A particle in a tetromino

A · ·
B C D

A to D are unit squares. Bound the lowest eigenvalue λ of the continuum −∇² in the lettered region, with ψ = 0 on its walls. Which shared edges matter most to the lower bound?

Bounds are rounded outwards (lower ones down, upper ones up). Gaps, losses and percentages come from the printed bounds.

Enlarging the region lowers λ, so the enclosing 3×2 box gives λ ≥ π²(1/9 + 1/4) ≥ 3.564. Rounding it into a disc of the same area 4 also lowers it (Faber–Krahn), so λ ≥ 2.4048²π/4 ≥ 4.542. Along a wall-to-wall chord of length ℓ, the kinetic energy is at least π²/ℓ² per unit probability. Summed over the axis-parallel chords through a point, 1/ℓ² is 1/9 + 1/4 = 13/36 in B; 1/9 + 1 = 10/9 in C and D; 1/4 + 1 = 5/4 in A. So λ ≥ 13π²/36 ≥ 3.564.

The inscribed 3×1 rectangle BCD gives λ ≤ 10π²/9 ≤ 10.97. A better trial state mixes the normalized ground states of two rectangles, each extended by zero: u₁ on BCD (3×1, level 10.97) and u₂ on AB (1×2, level 12.34). Where they overlap, (∫uᵢuⱼ, ∫∇uᵢ·∇uⱼ) is (0.214, 0.767) for u₁u₂. These are rounded to the safe side, and ψ = 5u₁ + 3u₂ has ∫ψ² ≥ 40.42 and ∫|∇ψ|² ≤ 408.32, so λ ≤ 10.11.

Hersch's method gives each shared edge its own number p, and adds p∫ψ² over that edge to the energy on one side and −p∫ψ² on the other, which changes nothing in total. Each square then separates into intervals with these Robin coefficients at their ends (∞ at walls), and λ is at least the lowest square's level. The table gives each interval's two coefficients and its ground state, with rounded constants and coordinates measured within the square, and adds up the exact levels, each rounded down.

square | x ends: ground state | y ends: ground state | level ≥
A | (∞, ∞): sin(πx) | (−1.3, ∞): sinh(0.978(1−y)) | 9.86 − 0.96 = 8.90
B | (∞, 1.1): sin(2.06x) | (∞, 1.3): sin(2.12y) | 4.24 + 4.49 = 8.73
C | (−1.1, 1.3): sinh(1.08(1−x) + 1.2) | (∞, ∞): sin(πy) | −1.16 + 9.86 = 8.70
D | (−1.3, ∞): sinh(0.978(1−x)) | (∞, ∞): sin(πy) | −0.96 + 9.86 = 8.90

Hence λ ≥ 8.70, set by C. Subdividing tightens this. Each row below uses the optimal p on its grid for the lower bound, and Rayleigh–Ritz with piecewise biquadratic functions for the upper one. Graded parts grow as 1:3:5:… from both ends.

parts per side | numbers p | functions | lower | upper | gap/upper | time
1 | 3 | 7 | 8.77 | 9.66 | 9.2% | 8 ms
2 equal | 22 | 45 | 8.96 | 9.51 | 5.8% | 10 ms
4 equal | 108 | 217 | 9.18 | 9.44 | 2.8% | 30 ms
8 equal | 472 | 945 | 9.30 | 9.42 | 1.3% | 50 ms
8 graded | 472 | 945 | 9.354 | 9.409 | 0.58% | 50 ms
16 graded | 1968 | 3937 | 9.390 | 9.407 | 0.18% | 0.2 s

The certificate's 8.70 closes 85% of the gap between Faber–Krahn's 4.542 and the upper bound 9.407.

The undivided squares give 8.770 with optimal p. Here one edge at a time is held at p = 0, a plain Neumann cut, and the others are re-optimized.

edge | size of its best p | λ ≥ | loss
A–B | 1.34 | 7.311 | 1.459
B–C | 1.08 | 7.420 | 1.350
C–D | 1.34 | 8.600 | 0.170